Temple and Schur bounds for Ni₄ as a square with coupled diagonals

All 4 sites are Ni²⁺ (s = 1). H = Σ J Sᵢ·Sⱼ over 6 bonds (model values, cm⁻¹):
J = 24 on 2–4
J = 20 on 1–3
J = 16 on 1–4
J = 14 on 2–3
J = 12 on 1–2, 3–4
Bound E(S), the lowest energy of total spin S, and find the ground state's spin.

Bounds are rounded outwards (lower ones down, upper ones up), and the squared elements w and the terms of Schur's sum are rounded up. Errors and differences come from the printed numbers.

With S(…) summing spins, H is H₀ = 20 S₁·S₃ + 24 S₂·S₄ + 12 S(1,3)·S(2,4) plus V = 4 S₁·S₄ + 2 S₂·S₃. If S(1,3) and S(2,4) have spins a and b, H₀ has Kambe's levels ε = 4 a(a+1) + 6 b(b+1) + 6 S(S+1) − 88. Piece by piece,
  4 S₁·S₄ ≥ −4×1×(1 + 1) = −8
  2 S₂·S₃ ≥ −2×1×(1 + 1) = −4
So V ≥ −8 − 4 = −12.

By Weyl, a sector's nth level is at least its nth ε − 12; ρ is this bound for n = 2. Its first Kambe state has ⟨H⟩ = η ≥ E, where each bond of V adds J × projection factors × the dot product of the groups it joins. V's squared elements w to other states follow from 6j symbols, and only nonzero ones are listed. Temple gives E ≥ η − Σw/(ρ − η) if η < ρ. The Schur complement gives E ≥ L if L < ρ and Σ w/(ε − 12 − L) ≤ η − L.

S = 0, 3 multiplets: (a, b) = (0, 0) at ε = −88, (1, 1) at −68, (2, 2) at −28.
  η = −88 + 0 + 0 = −88, and ρ = −80.
  To (1, 1) at −68: w = (4 + 2)²×4/3 = 48
  Temple: E ≥ −88 − 48/8 ≥ −94.00.
  Schur: L = −92.01 works, as 48/12.01 ≤ 3.9967 ≤ 4.01.

S = 1, 6 multiplets: (a, b) = (1, 0) at ε = −68, (0, 1) at −64, (1, 1) at −56, (2, 1) at −40, …
  η = −68 + 0 + 0 = −68, and ρ = −76.
  To (0, 1) at −64: w = (4 + 2)²×4/9 = 16
  To (1, 1) at −56: w = (4 − 2)²×1/3 < 1.334
  To (2, 1) at −40: w = (4 + 2)²×5/9 = 20
  Temple fails, as η ≥ ρ.
  Schur: L = −77.81 works, as 16/1.81 + 1.334/9.81 + 20/25.81 ≤ 8.84 + 0.136 + 0.775 = 9.751 ≤ 9.81.

Diagonalization certifies −90.4978 ≤ E(0) ≤ −90.4977. Errors from that upper end, relative to η − E ≈ −88 + 90.4977 = 2.4977, with Schur and Ritz keeping the lowest Kambe states exactly:
  Weyl: ≥ −100 (380%)
  Temple: ≥ −94.00 (140%)
  1 state: ≥ −92.01 (61%), ≤ −88 (100%)
  2 states: ≥ −90.4997 (0.080%), ≤ −90.465 (1.3%)
With the true second level, about −68.950, in place of ρ, Temple's formula would give −88 − 48/19.05 ≈ −90.520, an error of 0.89%.

For other spins Weyl gives E(2) ≥ −44 from (1, 1), E(3) ≥ 8 from (2, 1), E(4) ≥ 80 from (2, 2). So S = 0 is lowest, by between −77.81 + 90.4977 = 12.6877 and −68 + 90.4978 = 22.4978 cm⁻¹.